9 repelling beads joined by 9 springs

Classical beads a to i move in three dimensions. Each of the springs ab, bc, cd, cg, de, ef, fg, gh, hi has the energy r²/2, and each of the 36 pairs of beads adds 1/r², r being their distance. Springs can cross. Enclose the lowest energy E₀.

Bounds are rounded outwards (lower ones down, upper ones up), the best c down, and energies in other dimensions up. Gaps come from the printed bounds.

For any w > 0, 1/r² ≥ m(w) − wr²/2 with m = √(2w), and equality at w = 2/r⁴. Giving each pair a weight w leaves Σ m(w) plus a quadratic form in the positions, with the matrix Ω = L − L(w), where L is the springs' graph Laplacian and L(w) that of the weights. So Ω ⪰ 0 proves E₀ ≥ Σ m(w).

Equal weights. The degrees are 1, 2, 3, 2, 2, 2, 3, 2, 1, and det(λ − L) = λ(λ − 3)(λ³ − 6λ² + 9λ − 3)(λ⁴ − 9λ³ + 25λ² − 24λ + 5). Its lowest nonzero root, 0.2841, must cover the eigenvalue 9w of L(w), so w = 0.03156 (rounded down) and E₀ ≥ 9.04.

Paths. There are 9, 11, 9, 6, 1 pairs at graph distances D = 1, 2, 3, 4, 5. Try w = c/D⁴. By Cauchy–Schwarz a pair's r² is at most D times the sum of r² along a shortest path, so it loads each spring there by c/D³, shared equally among such paths. The loads, divided by c, are
cg: 1 + 4/8 + 5/27 + 4/64 + 1/125 = 1.7557
bc gh: 1 + 3/8 + 5/27 + 4/64 + 1/125 = 1.6307
cd fg: 1 + 3/8 + 3/27 + 2/64 = 1.5174
de ef: 1 + 2/8 + 1/27 + 1/64 = 1.3027
ab hi: 1 + 1/8 + 2/27 + 3/64 + 1/125 = 1.2539
Loads up to 1 keep Ω ⪰ 0, so c ≈ 0.5696. The unrounded c gives m ≈ 1.0673, 0.2668, 0.1186, 0.0667, 0.0427 and E₀ ≥ 14.05. Testing Ω directly allows c = 0.6785, for 15.33.

Free weights. E is convex in the Gram matrix of the beads, so its minimum in 8 dimensions is easy to find, and its unrounded distances give the best w, here rounded down.
pairs | D | r | w | m
ab hi | 1 | 1.257 | 0.801 | 1.2657
bc gh | 1 | 1.378 | 0.554 | 1.0526
cd fg | 1 | 1.361 | 0.582 | 1.0789
cg | 1 | 1.466 | 0.433 | 0.9306
de ef | 1 | 1.286 | 0.732 | 1.2100
ac gi | 2 | 2.634 | 0.0415 | 0.2881
bd fh | 2 | 2.361 | 0.0643 | 0.3586
bg ch | 2 | 2.670 | 0.0393 | 0.2804
ce eg | 2 | 2.268 | 0.0756 | 0.3888
cf dg | 2 | 2.186 | 0.0876 | 0.4186
df | 2 | 1.995 | 0.126 | 0.5020
ad fi | 3 | 3.488 | 0.0135 | 0.1643
ag ci | 3 | 3.881 | 0.00881 | 0.1327
be eh | 3 | 3.522 | 0.0129 | 0.1606
bf dh | 3 | 3.562 | 0.0124 | 0.1575
bh | 3 | 3.568 | 0.0123 | 0.1568
ae ei | 4 | 4.715 | 0.00404 | 0.0899
af di | 4 | 4.819 | 0.0037 | 0.0860
ah bi | 4 | 4.622 | 0.00438 | 0.0936
ai | 5 | 5.544 | 0.00211 | 0.0650
Ω has the diagonal 0.121, 0.499, 1.178, 0.379, 0.351, 0.379, 1.178, 0.499, 0.121, and exact elimination finds only the positive pivots 0.121, 0.172, 0.335, 0.172, 0.08, 0.006, 0.1, 0.005. So E₀ ≥ 16.1070. Weights of 14 digits (<0.01 s) give 16.115580, and with the best of 150 descents in 3D,
16.115580 ≤ E₀ ≤ 16.115581.

Relative to the upper bound, the gap is 44% with equal weights, 13% with paths, 4.9% with the best c and under 0.0001% with free weights. The relaxed optimum spans 2 dimensions (numerically), with Σx² = 24.8, 15.3 along its principal axes. In a ground state the form ½ Σ Ω_ij x_i·x_j of the 14-digit weights can't exceed their gap, 1×10⁻⁶. Past its lowest 3, the eigenvalues of that Ω exceed 0.085, so the squared distances from a plane sum to at most 3×10⁻⁵. In 1D the best found is 24.907.